Kerr modes with hopping on two triangles that share a side

The a are boson annihilation operators, with no limit on the numbers n = a†a. Enclose the lowest eigenvalue E₀ of
  (a) H = −2a₁†a₁ + a₂†a₂ + a₃†a₃ − 2a₄†a₄ + 3a₁†²a₁² + a₂†²a₂² + a₃†²a₃² + 3a₄†²a₄² − (2a₂†a₁ + 2a₃†a₁ + 8a₁² + a₃†a₂ + 2a₄†a₂ + 8a₂² + 2a₄†a₃ + 8a₃² + 8a₄² + h.c.)
  (b) H = 2a₁†a₁ + a₂†a₂ + a₃†a₃ − 2a₄†a₄ + 2a₁†²a₁² + a₂†²a₂² + a₃†²a₃² + a₄†²a₄² − (2a₂†a₁ + 2a₃†a₁ + 8a₁² + 2a₃†a₂ + a₄†a₂ + 4a₂² + a₄†a₃ + 4a₃² + 3a₄² + h.c.)
  (c) H = a₁†a₁ + a₂†a₂ + a₃†a₃ + 2a₄†a₄ + 2a₁†²a₁² + a₂†²a₂² + a₃†²a₃² + 2a₄†²a₄² − (2a₂†a₁ + 2a₃†a₁ + 2a₃†a₂ + 2a₄†a₂ + 2a₄†a₃ + 6a₄² + h.c.)
  (d) H = 6a₁†a₁ − 4a₂†a₂ − 4a₃†a₃ + 6a₄†a₄ + a₁†²a₁² + a₂†²a₂² + a₃†²a₃² + 2a₄†²a₄² − (a₂†a₁ + a₃†a₁ + 8a₁² + a₃†a₂ + 4a₄†a₂ + 8a₂² + 4a₄†a₃ + 8a₃² + 8a₄² + h.c.)

Bounds are rounded outwards (lower ones down, upper ones up). Percentages come from the rounded numbers as printed.

(a) With |A|² = A†A, put each term that changes the n's into a square:
  (1/3)|3a₁ − 2a₂|² = 3a₁†a₁ + (4/3)a₂†a₂ − (2a₂†a₁ + h.c.)
  (1/3)|3a₁ − 2a₃|² = 3a₁†a₁ + (4/3)a₃†a₃ − (2a₃†a₁ + h.c.)
  |a₂ − a₃|² = a₂†a₂ + a₃†a₃ − (a₃†a₂ + h.c.)
  (1/3)|2a₂ − 3a₄|² = (4/3)a₂†a₂ + 3a₄†a₄ − (2a₄†a₂ + h.c.)
  (1/3)|2a₃ − 3a₄|² = (4/3)a₃†a₃ + 3a₄†a₄ − (2a₄†a₃ + h.c.)
  2|−4 + a₁²|² = 32 + 2a₁†²a₁² − (8a₁² + h.c.)
  (8/9)|−9 + a₂²|² = 72 + (8/9)a₂†²a₂² − (8a₂² + h.c.)
  (8/9)|−9 + a₃²|² = 72 + (8/9)a₃†²a₃² − (8a₃² + h.c.)
  2|−4 + a₄²|² = 32 + 2a₄†²a₄² − (8a₄² + h.c.)
Since a†²a² = n(n − 1), what is left is −208 and a function of each whole number n:
  n₁(n₁ − 1) − 8n₁ ≥ −20, at n₁ = 4
  (1/9)n₂(n₂ − 1) − (8/3)n₂ ≥ −52/3, at n₂ = 12
  (1/9)n₃(n₃ − 1) − (8/3)n₃ ≥ −52/3, at n₃ = 12
  n₄(n₄ − 1) − 8n₄ ≥ −20, at n₄ = 4
The squares are nonnegative, so adding all this gives E₀ ≥ −848/3 ≥ −282.6667.

For an upper bound, take coherent states with α = (2, 3, 3, 2), which replace each a and a† by its α. Then ⟨H⟩ = −2·4 + 9 + 9 − 2·4 + 3·16 + 81 + 81 + 3·16 − 4·6 − 4·6 − 16·4 − 2·9 − 4·6 − 16·9 − 4·6 − 16·9 − 16·4 = −270.

Hence −282.6667 ≤ E₀ ≤ −270, a gap of 4.7% of the trial energy's depth below the vacuum (at 0).

(b) Take
  2|a₁ − a₂|² = 2a₁†a₁ + 2a₂†a₂ − (2a₂†a₁ + h.c.)
  2|a₁ − a₃|² = 2a₁†a₁ + 2a₃†a₃ − (2a₃†a₁ + h.c.)
  2|a₂ − a₃|² = 2a₂†a₂ + 2a₃†a₃ − (2a₃†a₂ + h.c.)
  |a₂ − a₄|² = a₂†a₂ + a₄†a₄ − (a₄†a₂ + h.c.)
  |a₃ − a₄|² = a₃†a₃ + a₄†a₄ − (a₄†a₃ + h.c.)
  (4/9)|−9 + 2a₁²|² = 36 + (16/9)a₁†²a₁² − (8a₁² + h.c.)
  (2/3)|−6 + a₂²|² = 24 + (2/3)a₂†²a₂² − (4a₂² + h.c.)
  (2/3)|−6 + a₃²|² = 24 + (2/3)a₃†²a₃² − (4a₃² + h.c.)
  (3/5)|−5 + a₄²|² = 15 + (3/5)a₄†²a₄² − (3a₄² + h.c.)
What is left is −99 and
  (2/9)n₁(n₁ − 1) − 2n₁ ≥ −50/9, at n₁ = 5
  (1/3)n₂(n₂ − 1) − 4n₂ ≥ −14, at n₂ = 6
  (1/3)n₃(n₃ − 1) − 4n₃ ≥ −14, at n₃ = 6
  (2/5)n₄(n₄ − 1) − 4n₄ ≥ −12, at n₄ = 5
So E₀ ≥ −1301/9 ≥ −144.5556.

For an upper bound, take coherent states with α = (2.2, 2.4, 2.4, 2.2). Then ⟨H⟩ = 2·4.84 + 5.76 + 5.76 − 2·4.84 + 2·23.4256 + 33.1776 + 33.1776 + 23.4256 − 4·5.28 − 4·5.28 − 16·4.84 − 4·5.76 − 2·5.28 − 8·5.76 − 2·5.28 − 8·5.76 − 6·4.84 = −136.888.

Hence −144.5556 ≤ E₀ ≤ −136.888, a gap of 5.6% of the trial energy's depth below the vacuum (at 0).

(c) Take
  (1/6)|4a₁ − 3a₂|² = (8/3)a₁†a₁ + (3/2)a₂†a₂ − (2a₂†a₁ + h.c.)
  (1/6)|4a₁ − 3a₃|² = (8/3)a₁†a₁ + (3/2)a₃†a₃ − (2a₃†a₁ + h.c.)
  2|a₂ − a₃|² = 2a₂†a₂ + 2a₃†a₃ − (2a₃†a₂ + h.c.)
  2|a₂ − a₄|² = 2a₂†a₂ + 2a₄†a₄ − (2a₄†a₂ + h.c.)
  2|a₃ − a₄|² = 2a₃†a₃ + 2a₄†a₄ − (2a₄†a₃ + h.c.)
  (3/7)|−7 + 2a₄²|² = 21 + (12/7)a₄†²a₄² − (6a₄² + h.c.)
What is left is −21 and
  2n₁(n₁ − 1) − (13/3)n₁ ≥ −14/3, at n₁ = 2
  n₂(n₂ − 1) − (9/2)n₂ ≥ −15/2, at n₂ = 3
  n₃(n₃ − 1) − (9/2)n₃ ≥ −15/2, at n₃ = 3
  (2/7)n₄(n₄ − 1) − 2n₄ ≥ −32/7, at n₄ = 4
So E₀ ≥ −950/21 ≥ −45.2381.

For an upper bound, take coherent states with α = (1, 1.6, 1.6, 1.8). Then ⟨H⟩ = 1 + 2.56 + 2.56 + 2·3.24 + 2 + 6.5536 + 6.5536 + 2·10.4976 − 4·1.6 − 4·1.6 − 4·2.56 − 4·2.88 − 4·2.88 − 12·3.24 = −36.2576.

Hence −45.2381 ≤ E₀ ≤ −36.2576, a gap of 25% of the trial energy's depth below the vacuum (at 0).

(d) Take
  (1/4)|4a₁ − a₂|² = 4a₁†a₁ + (1/4)a₂†a₂ − (a₂†a₁ + h.c.)
  (1/2)|2a₁ − a₃|² = 2a₁†a₁ + (1/2)a₃†a₃ − (a₃†a₁ + h.c.)
  |a₂ − a₃|² = a₂†a₂ + a₃†a₃ − (a₃†a₂ + h.c.)
  (2/3)|2a₂ − 3a₄|² = (8/3)a₂†a₂ + 6a₄†a₄ − (4a₄†a₂ + h.c.)
  (2/3)|2a₃ − 3a₄|² = (8/3)a₃†a₃ + 6a₄†a₄ − (4a₄†a₃ + h.c.)
  |−8 + a₁²|² = 64 + a₁†²a₁² − (8a₁² + h.c.)
  (2/3)|−12 + a₂²|² = 96 + (2/3)a₂†²a₂² − (8a₂² + h.c.)
  (2/3)|−12 + a₃²|² = 96 + (2/3)a₃†²a₃² − (8a₃² + h.c.)
  (4/3)|−6 + a₄²|² = 48 + (4/3)a₄†²a₄² − (8a₄² + h.c.)
What is left is −304 and
  nothing on site 1
  (1/3)n₂(n₂ − 1) − (95/12)n₂ ≥ −51, at n₂ = 12
  (1/3)n₃(n₃ − 1) − (49/6)n₃ ≥ −325/6, at n₃ = 13
  (2/3)n₄(n₄ − 1) − 6n₄ ≥ −50/3, at n₄ = 5
So E₀ ≥ −2555/6 ≥ −425.8334.

For an upper bound, take coherent states with α = (2.5, 3.5, 3.5, 2.5). Then ⟨H⟩ = 6·6.25 − 4·12.25 − 4·12.25 + 6·6.25 + 39.0625 + 150.0625 + 150.0625 + 2·39.0625 − 2·8.75 − 2·8.75 − 16·6.25 − 2·12.25 − 8·8.75 − 16·12.25 − 8·8.75 − 16·12.25 − 16·6.25 = −397.1875.

Hence −425.8334 ≤ E₀ ≤ −397.1875, a gap of 7.2% of the trial energy's depth below the vacuum (at 0).